Chiral two-photon Rabi model with a Stark term: lowest level of a sector

A doublet (σz = ±1, σ₊ = σ₋† = |↑⟩⟨↓|) couples to untruncated oscillators a and b. In units of a's quantum,
H = a†a + 2b†b + 0.1σz + 0.25σz a†a + 0.3(a²σ₊ + a†²σ₋) + 0.3(b†²σ₊ + b²σ₋).
Enclose the lowest energy E among the states that H connects to |0,0,↓⟩ (no quanta in a, none in b).

Bounds are rounded outwards (lower ones down, upper ones up). Gaps, misses and percentage errors come from the printed numbers.

a²σ₊ annihilates |0,0,↓⟩, and b†²σ₊ and a†²σ₋ alternately generate |0,0,↓⟩, |0,2,↑⟩, |2,2,↓⟩, |2,4,↑⟩, |4,4,↓⟩, …. In this chain d(n) = ⟨n|H|n⟩ and β(n) = ⟨n−1|H|n⟩², counting sites from 0.
|2j,2j,↓⟩: d(2j) = 2j + 2(2j) − 0.1 − 0.25(2j) = 5.5j − 0.1, β(2j) = 0.09(2j)(2j−1).
|2j,2j+2,↑⟩: d(2j+1) = 2j + 2(2j+2) + 0.1 + 0.25(2j) = 6.5j + 4.1, β(2j+1) = 0.09(2j+2)(2j+1).
Thus d = −0.1, 4.1, 5.4, 10.6, 10.9, 17.1, 16.4, 23.6, … and β = 0, 0.18, 0.18, 1.08, 1.08, 2.7, 2.7, 5.04, ….

For any weight q > 0, a link can lower the energy by at most qψ(n)² + (β/q)ψ(n−1)², by a completed square. So H ≥ diag R, with R(n) = d(n) − q(n) − β(n+1)/q(n+1) and q(0) = 0. The weights q(2j) = 2(2j) and q(2j+1) = 2(2j+2) give
R(2j) = 5.5j − 0.1 − 2(2j) − 0.045(2j+1) = 1.41j − 0.145,
R(2j+1) = 6.5j + 4.1 − 2(2j+2) − 0.045(2j+1) = 2.41j + 0.055.
So R = −0.145, 0.055, 1.265, 2.465, 2.675, … and E ≥ R(0) = −0.145.

Now keep sites 0 to 3 exact. For the tail, q(2j) = 2.5(2j) and q(2j+1) = 2.5(2j+2) give
R(2j) = 5.5j − 0.1 − 2.5(2j) − 0.036(2j+1) = 0.428j − 0.136,
R(2j+1) = 6.5j + 4.1 − 2.5(2j+2) − 0.036(2j+1) = 1.428j − 0.936.
Beyond site 3, R(n) ≥ R(4) = 0.72 ≥ x = −0.1429, so there the pivots of H − x, eliminated inwards by p(n) = d(n) − x − β(n+1)/p(n+1), are at least q(n). From q(4) = 10, rounding down:
p(3): 10.7429 − 1.08/10 → 10.6349
p(2): 5.5429 − 1.08/10.6349 → 5.4413
p(1): 4.2429 − 0.18/5.4413 → 4.2098
p(0): 0.0429 − 0.18/4.2098 → 0.0001
All are positive, so E ≥ −0.1429. The state ψ = (100, −10, 1) has Σψ² = 10101 and Σdψ² = −1000 + 410 + 5.4 = −584.6, and the links subtract 2(1000√0.18 + 10√0.18) ≥ 857, so ⟨H⟩ ≤ (−584.6 − 857)/10101 ≤ −0.1427.

The coupling lowers the level by S = d(0) − E ≈ 0.0428. Each row is a separate certificate, whose pivots keep more digits than the worked ones.
last site kept | lower (pivots) | upper (chain cut there) | gap/S | time
1 | −0.14279 | −0.14242 | 0.0086 | 4 ms
2 | −0.1427591 | −0.1427525 | 1.5e-4 | 5 ms
3 | −0.142758618 | −0.142758555 | 1.5e-6 | 3 ms

The bound −0.145 misses by 5.2% of S, of which 93.6% is ⟨R⟩ − R(0) and 6.4% the dropped squares. Uncertified, ⟨a†a⟩ ≈ 1.23e-4, ⟨b†b⟩ ≈ 0.0202 and ⟨σz⟩ ≈ −0.980.

Second-order perturbation theory about site 0 gives −0.1 − 0.18/4.2 ≈ −0.142857, which is too low by 0.23% of S. Fourth order adds (0.18/4.2²)(0.18/4.2 − 0.18/5.5) ≈ 0.000103, and the sum, −0.142754, is too high by 0.011% of S.

With the couplings scaled by λ, new round weights, and the miss and S taken from each row's upper bound:
λ | bound from the least R | E | its miss/S
0.25 | −0.10375 | [−0.10268, −0.10267] | 40%
0.5 | −0.111250 | [−0.110708, −0.110707] | 5.1%
1.5 | −0.2350 | [−0.1960, −0.1959] | 41%
2 | −0.28000 | [−0.27009, −0.27008] | 5.8%
3 | −0.5050 | [−0.4811, −0.4810] | 6.3%